Diffusion coefficient of a lattice gas whose particles have two internal states

Each site of an infinite chain is empty (0) or holds one particle, in state X or Y. Strings of adjacent sites change at these rates, which add where two rules make the same change:
X0 ⇌ 0X: 1 both ways
X ⇌ Y: 1/2 forward, 3/4 back
XY ⇌ YY: 1 forward, 3/2 back
YX ⇌ YY: 1 forward, 3/2 back
In equilibrium the sites are independent, and 0, X, Y have probabilities 1/6, 1/2, 1/3. Particles are conserved, so there is no gap: if nothing else is conserved, hydrodynamics predicts that a wave of small wave number k relaxes at the rate Dk². Bound the Green–Kubo coefficient D.

Bounds are rounded outwards (lower ones down, upper ones up). Percentages come from the printed bounds, and the one after “at least” is rounded down.

The density is 5/6, and the particle number's variance per site is χ = 5/36. By the Varadhan–Spohn formula, Dχ is the infimum of ΣPc(d + δG)². The sum is over the forward moves, of probability P, rate c and particle displacement d, and δG is the change in any weighted count G of local patterns. G = 0 gives Dχ ≤ (1/12) = 1/12, so D ≤ 3/5.

Upper bounds. Let N count a pattern, with * for any site. Scaling one count optimally removes b²/A, where b = ΣPc·d·δG and A = ΣPc·δG². For G = N(XY) − N(YX), the flux Pc splits by (d, δG), apart from (0, 0), as (0, −1): 1/16, (0, 1): 1/16, (1, 0): 1/27, (1, 1): 1/27, (1, 2): 1/108. The distinct gains from a pattern of up to 3 sites that contains no 0, alone or less its mirror image:
G | b | A | D ≤
N(XY) | 1/36 | 7/24 | 0.5810
N(XXY) | 1/72 | 1/6 | 0.5917
N(XYY) | 1/108 | 7/27 | 0.5977
N(XY) − N(YX) | 1/18 | 43/216 | 0.4884
N(XXY) − N(YXX) | 1/36 | 109/864 | 0.5560
N(XYY) − N(YYX) | 1/54 | 331/1944 | 0.5855
Together, N(XY) − N(YX) and N(XXY) − N(YXX) have A = [[172,38], [38,109]]/864 and b = (1/18, 1/36). The weights −A⁻¹b = (−180/721, −96/721) remove b·A⁻¹b, and give D ≤ 0.4736.

Lower bounds. Take other reversible rates a, of either sign, on the same moves, such that forward minus backward rates in a window equal h(window less its last site) − h(window less its first). Then ΣPa·δG = 0 for every G, and Cauchy–Schwarz gives Dχ ≥ (ΣPad)²/Σ(Pa²/c).
With each rule padded to 2 sites (an odd extra site goes on the right), take a = 1 for X0→0X (c = 1), 1 for XY→YY (c = 3/2), −1 for YX→YY (c = 1), and otherwise 0. Here c counts only the rules as padded. Then h = [X], where brackets test a pattern. So Dχ ≥ (1/12)²/(13/36), and D ≥ 9/65.
With each rule padded to 3 sites (an odd extra site goes on the right), take a = 11 for X00→0X0 (c = 1), 11 for X0X→0XX (c = 1), 11 for X0Y→0XY (c = 1), 4 for 0XX→0YX (c = 1/2), 4 for 0XY→0YY (c = 1/2), −4 for XX0→XY0 (c = 1/2), −5 for YX0→YY0 (c = 3/2), −1 for YXX→YYX (c = 3/2), −1 for YXY→YYY (c = 3/2), 1 for XY0→YY0 (c = 1), 1 for XYX→YYX (c = 1), 1 for XYY→YYY (c = 1), and otherwise 0. Here c counts only the rules as padded. Then h = 11[X*] − 4[XX] − 4[XY] + 6[YX] + 6[YY]. So Dχ ≥ (11/12)²/(517/36), and D ≥ 99/235.

Optimizing over all patterns, or all such rates, within a window:
sites | independent choices of a | D ≥ | D ≤ | seconds
2 | 1 | 0.1384 | 0.4884 | <0.01
3 | 3 | 0.4214 | 0.4710 | 0.01
4 | 10 | 0.4489 | 0.4690 | 0.05
5 | 28 | 0.4648 | 0.4689 | 0.7
6 | 87 | 0.4672 | – | 1

So 0.4672 ≤ D ≤ 0.4689, a width of 0.36% of the upper bound. The uncorrelated estimate G = 0 is too high by at least 27%. With the same rates at other densities (a on 5 sites, G on 4):
density | bound from G = 0 | D ≥ | D ≤
5/14 | 0.6000 | 0.5405 | 0.5425
5/8 | 0.6000 | 0.4976 | 0.5008
15/16 | 0.6000 | 0.4485 | 0.4533
45/46 | 0.6000 | 0.4421 | 0.4472